Lowest level of a polyomino of 18 squares with hard, free and attractive walls

· A · · · ·
· B C D E ·
· F G H I ·
J K L M N O
· P Q R · ·

In the union of these 18 unit squares, a particle has the energy ∫|∇ψ|² + ∮αψ², so that ∂ψ/∂n + αψ = 0 on the boundary. Here α = −1 along the left of P and the top of O; α = 0 (free, or Neumann) along the top of CDE, the bottom of NO and the right of O; and α = ∞ (hard, ψ = 0) on every other wall. Bound the lowest eigenvalue λ, in the continuum, and decide its sign. Which shared edges matter most to the lower bound?

Bounds are rounded outwards (lower ones down, upper ones up). Gaps and losses come from the printed numbers.

Along a straight run of squares, the energy per unit probability is at least the lowest level of an interval with the same length and end coefficients.

direction | runs | length | α at the ends | level ≥
along x | A | 1 | ∞, ∞ | 9.869
along x | BCDE, FGHI | 4 | ∞, ∞ | 0.616
along x | JKLMNO | 6 | 0, ∞ | 0.068
along x | PQR | 3 | −1, ∞ | −0.990
along y | ABFKP | 5 | ∞, ∞ | 0.394
along y | CGLQ, DHMR | 4 | 0, ∞ | 0.154
along y | EIN | 3 | 0, 0 | 0
along y | J | 1 | ∞, ∞ | 9.869
along y | O | 1 | −1, 0 | −1.440

No square's two runs are cheaper than O's, so slicing gives λ ≥ −1.372.

From above, try a piecewise bilinear ψ with these corner values:

 ·  0  0  ·  ·  ·  ·
 ·  0  0  1  1  0  ·
 ·  0  1  1  1  0  ·
 0  0  1  1  2  0 20
 0  0  0  1  0  8 10
 ·  0  0  0  0  ·  ·

Summed over A to R, ∫|∇ψ|² = (0 + 4 + 4 + 0 + 6 + 6 + 0 + 4 + 16 + 0 + 4 + 4 + 10 + 208 + 1056 + 0 + 4 + 4)/6 = 665/3 and ∫ψ² = (0 + 4 + 22 + 36 + 12 + 12 + 36 + 58 + 28 + 0 + 4 + 22 + 40 + 304 + 3696 + 0 + 4 + 4)/36 = 2141/18. The integral of ψ² is 400/3 where α = −1. So λ ≤ 1590/2141 ≤ 0.7427.

Hersch's method gives each shared edge its own number p, and adds p∫ψ² over that edge to the energy on one side and −p∫ψ² on the other, which changes nothing in total. Each square then separates into intervals with these Robin coefficients at their ends (α at walls), and λ is at least the lowest square's level. The table gives each interval's two coefficients and its ground state, with rounded constants and coordinates measured within the square, and adds up the exact levels, each rounded down.

square | x ends: ground state | y ends: ground state | level ≥
A | (∞, ∞): sin(πx) | (−3.2, ∞): sinh(3.19(1−y)) | 9.869 − 10.171 = −0.302
B | (∞, −1.5): sinh(1.29x) | (−0.1, 3.2): sin(1.14(1−y) + 0.34) | −1.659 + 1.301 = −0.358
C | (1.5, −0.6): 1 + 1.50x | (−0.4, 0): cosh(0.678(1−y)) | −0.460
D | (0.6, 0.5): cos(1.00x − 0.54) | (−1, 0): cosh(1.20(1−y)) | 1.004 − 1.440 = −0.436
E | (−0.5, ∞): sin(1.17(1−x)) | (−1.2, 0): cosh(1.37(1−y)) | 1.358 − 1.869 = −0.511
F | (∞, −1.1): sinh(0.553x) | (−0.1, 0.1): exp(−0.1y) | −0.307 − 0.010 = −0.317
G | (1.1, −1): sinh(0.985x + 1.4) | (0.1, 0.4): cos(0.679y − 0.15) | −0.970 + 0.460 = −0.510
H | (1, −0.9): sinh(0.881x + 1.4) | (−0.3, 1): sin(0.568(1−y) + 0.52) | −0.776 + 0.322 = −0.454
I | (0.9, ∞): sin(1.99(1−x)) | (−2.1, 1.2): cosh(2.12(1−y) + 0.64) | 3.978 − 4.482 = −0.504
J | (∞, −3.2): sinh(3.19x) | (∞, ∞): sin(πy) | −10.171 + 9.869 = −0.302
K | (3.2, −1.1): sinh(0.924x + 0.30) | (0.3, 0.1): cos(0.615y − 0.45) | −0.854 + 0.378 = −0.476
L | (1.1, −0.9): sinh(0.862x + 1.1) | (0.4, −0.1): cos(0.486y − 0.69) | −0.743 + 0.236 = −0.507
M | (0.9, −1.4): cosh(1.44x + 0.74) | (2.3, 0.3): sin(1.29y + 0.51) | −2.065 + 1.660 = −0.405
N | (1.4, −1.3): sinh(1.29x + 1.6) | (0, 2.1): cos(1.09y) | −1.670 + 1.191 = −0.479
O | (1.3, 0): cos(0.943(1−x)) | (0, −1): cosh(1.20y) | 0.889 − 1.440 = −0.551
P | (−1, −1): cosh(1.54x − 0.77) | (∞, −0.3): sin(1.35y) | −2.383 + 1.829 = −0.554
Q | (1, −1.4): cosh(1.43x + 0.87) | (∞, −0.4): sin(1.26y) | −2.042 + 1.598 = −0.444
R | (1.4, ∞): sin(2.15(1−x)) | (∞, −2.3): sinh(2.25y) | 4.615 − 5.060 = −0.445

Hence λ ≥ −0.554, set by P. Subdividing tightens this. Each row below uses the optimal p on its grid for the lower bound, and Rayleigh–Ritz with piecewise biquadratic functions for the upper one. The best trial state's kinetic energy is 1.42. Graded parts grow as 1:3:5:… from both ends.

parts per side | numbers p | functions | lower | upper | gap/kinetic energy | time
1 | 25 | 64 | −0.538 | 0.082 | 44% | 7 ms
2 equal | 122 | 274 | −0.428 | −0.019 | 29% | 20 ms
4 graded | 532 | 1126 | −0.303 | −0.112 | 13% | 50 ms
8 graded | 2216 | 4558 | −0.232 | −0.148 | 5.9% | 0.2 s
16 graded | 9040 | 18334 | −0.199 | −0.162 | 2.6% | 1.0 s

The attraction pulls λ below zero, which row 2 above is the first to prove.

The undivided squares give −0.5374 with optimal p. Here one edge at a time is held at p = 0, a plain Neumann cut, and the others are re-optimized.

edge | size of its best p | λ ≥ | loss
N–O | 1.33 | −1.4393 | 0.9019
I–N | 2.11 | −0.7138 | 0.1764
M–N | 1.48 | −0.5998 | 0.0624
M–R | 2.31 | −0.5520 | 0.0146
H–I | 0.91 | −0.5489 | 0.0115
D–H | 1.09 | −0.5412 | 0.0038
G–H | 1.01 | −0.5398 | 0.0024
L–M | 0.96 | −0.5391 | 0.0017
H–M | 0.37 | −0.5388 | 0.0014
E–I | 1.16 | −0.5385 | 0.0011
Q–R | 1.36 | −0.5384 | 0.0010
C–D | 0.64 | −0.5380 | 0.0006
B–C | 1.55 | −0.5379 | 0.0005
D–E | 0.55 | −0.5378 | 0.0004

No other edge costs more than the last row. The largest p, 3.24 at A–B (tied with one other), isn't the most needed: its two squares hold <0.1% of the best trial state, and those of N–O hold 98%.